Band minimum with Rashba spin–orbit coupling, in a rectangular lattice with plane group p2gg

A spin-½ particle in the infinite plane has H = p² + p₁σy − p₂σx + V, where p₁ and p₂ are the components of −i∇ along ∇x and across it (on the side of ∇y), and

V = −1.5 C₁ + C₂
C₁ = cos x cos y
C₂ = sin 2x sin y

The coordinates are the phases bᵢ·r of the cell's reciprocal basis, so ∇² = ∂x² + 2∂y², with energies in units of ħ²b₁²/2m. Reciprocal vectors G = (h, j) have integer entries, and |G|² = h² + 2j². Bound its least energy E₁ over all Bloch vectors.

Bounds are rounded outwards (lower ones down, upper ones up), and squared distances are rounded up. Percentages come from the printed numbers.

Term by term V ≥ −(1.5×1 + 1×1) = −2.5, and subdividing the cell proves V ≥ v = −1.57. First bound E₀, the least energy of p² + V, whose eigenfunction is positive and so fully symmetric.

function | t = p² | mean square
f₁ = 1 | 0 | 1
f₂ = cos x cos y | 3 | 1/4
f₃ = cos 2x | 4 | 1/2
f₄ = sin 2x sin y | 6 | 1/4
f₅ = cos 2y | 8 | 1/2
f₆ = sin x sin 2y | 9 | 1/4
f₇ = cos 2x cos 2y | 12 | 1/4
f₈ = sin 3x sin 2y | 17 | 1/4

C₁f₁ = f₂
C₂f₁ = f₄
Vf₁ = −1.5 f₂ + f₄
C₁f₂ = (1/4) f₁ + (1/4) f₃ + (1/4) f₅ + (1/4) f₇
C₂f₂ = (1/4) f₆ + (1/4) f₈
Vf₂ = −0.375 f₁ − 0.375 f₃ − 0.375 f₅ + 0.25 f₆ − 0.375 f₇ + 0.25 f₈

Orthogonal to f₁ and f₂, p² + V ≥ t + v ≥ 4 − 1.57 = 2.43. So E = −0.238 is a lower bound if the Schur complement of p² + V − E on f₁ and f₂ is nonnegative. Each other function lowers that by at most the product of its couplings over t + v − E, which leaves [[a, b], [b, c]], with
a = 0.238 − 0.25/4.668 ≥ 0.1844
c = 0.8095 − 0.0703125/2.668 − 0.0703125/6.668 − 0.015625/7.668 − (9/256)/10.668 − 0.015625/15.668 ≥ 0.7662
b = −0.375
As a > 0 and ac ≥ b², E₀ ≥ −0.238. From above, f₁ + u f₂ has energy (−0.75 u + 0.75 u²)/(1 + 0.25 u²), and u = 0.47 gives E₀ ≤ −0.177. More functions give −0.2218 ≤ E₀ ≤ −0.2217.

Without V the least energy is min [p² − |p|] = −0.25, so E₁ ≥ −1.820. Multiplying the minimizing spinor plane wave by that eigenfunction gives E₁ ≤ E₀ − 0.25 ≤ −0.471. Completing squares, H = (p₁ + 0.5σy)² + (p₂ − 0.5σx)² − 0.5 + V. A gauge field, even a matrix one, can't bring the kinetic energy below that of the spinor's modulus, so this diamagnetic inequality gives E₁ ≥ E₀ − 0.5 ≥ −0.722. Or give a share s of p² to the spin terms and the rest to V, and add the two parts' least energies. These rows include the best of s = 0.1, 0.2, …, 0.9:

s | spin part ≥ | lattice part ≥ | E₁ ≥
0.4 | −0.625 | −0.351 | −0.976
0.6 | −0.417 | −0.485 | −0.902
0.8 | −0.313 | −0.740 | −1.053

V's symmetries, with the spin turned to match, and time reversal leave 1/4 of the zone, a quadrilateral with corners Γ = (0, 0), X = (1/2, 0), Y = (0, 1/2) and S = (1/2, 1/2). Keep 130 spinor waves, and use H ≥ p² − |p| − 1.57 on the rest, with |p| ≥ |G| − max |k|, in a Schur complement at energy 0.8, to get a lower matrix. Cut the domain into cells, and let μ be the lower matrix's least eigenvalue at k, which is at most the lowest band there. For any point c, μ − |k − c|² is concave in k, so its least value at the corners bounds the whole cell. With rounded entries, eight triangles give E₁ ≥ −0.560:

corners | μ there | c | squared distance to c | least difference
Γ, (0, 1/4), (1/4, 1/4) | −0.352, −0.487, −0.501 | (0.15, 0.25) | 0.148, 0.023, 0.010 | −0.511
Γ, (1/4, 0), (1/4, 1/4) | −0.352, −0.482, −0.501 | (0.25, 0.14) | 0.102, 0.040, 0.025 | −0.526
(0, 1/4), Y, (1/4, 1/4) | −0.487, −0.498, −0.501 | (0.13, 0.37) | 0.046, 0.051, 0.044 | −0.549
(1/4, 0), X, (1/4, 1/4) | −0.482, −0.521, −0.501 | (0.39, 0.11) | 0.044, 0.037, 0.059 | −0.560
(1/4, 1/4), Y, S | −0.501, −0.498, −0.392 | (0.14, 0.38) | 0.046, 0.049, 0.159 | −0.551
(1/4, 1/4), (3/8, 1/8), (1/2, 1/4) | −0.501, −0.510, −0.501 | (0.38, 0.2) | 0.022, 0.012, 0.020 | −0.523
(1/4, 1/4), (1/2, 1/4), S | −0.501, −0.501, −0.392 | (0.38, 0.27) | 0.018, 0.016, 0.121 | −0.519
(3/8, 1/8), X, (1/2, 1/4) | −0.510, −0.521, −0.501 | (0.5, 0.1) | 0.017, 0.020, 0.045 | −0.546

Ritz's value at about (0.473, 0), found by the bisection below, gives E₁ ≤ −0.520886. The slack is the distance to the best upper bound, as a share of E₀ − E₁ ≈ 0.299. Now bisect the worst cell repeatedly, each half keeping its parent's bound if that is better. Here the corner values and distances aren't rounded.

method | E₁ ≥ | slack | time
diamagnetic | −0.722 | 67% | –
sharing, s = 0.6 | −0.902 | 127% | –
two triangles | −0.596 | 25% | 29 ms
eight triangles | −0.558 | 12% | 0.2 s
30 triangles | −0.52127 | 0.13% | 0.6 s
120 triangles | −0.520901 | 0.0050% | 2.9 s

So −0.520901 ≤ E₁ ≤ −0.520886. At Γ the band is at least −0.352, so the minimum isn't there. The spin terms gain between 1.19 and 1.20 times what they do without V. At other couplings:

spin–orbit terms times | E₀ − E₁ | without V | a near-best k
0.5 | [0.072, 0.073] | 0.063 | (0.25, 0)
1 | [0.299, 0.300] | 0.250 | (0.47, 0)
1.5 | [0.719, 0.720] | 0.563 | (0, 0.32)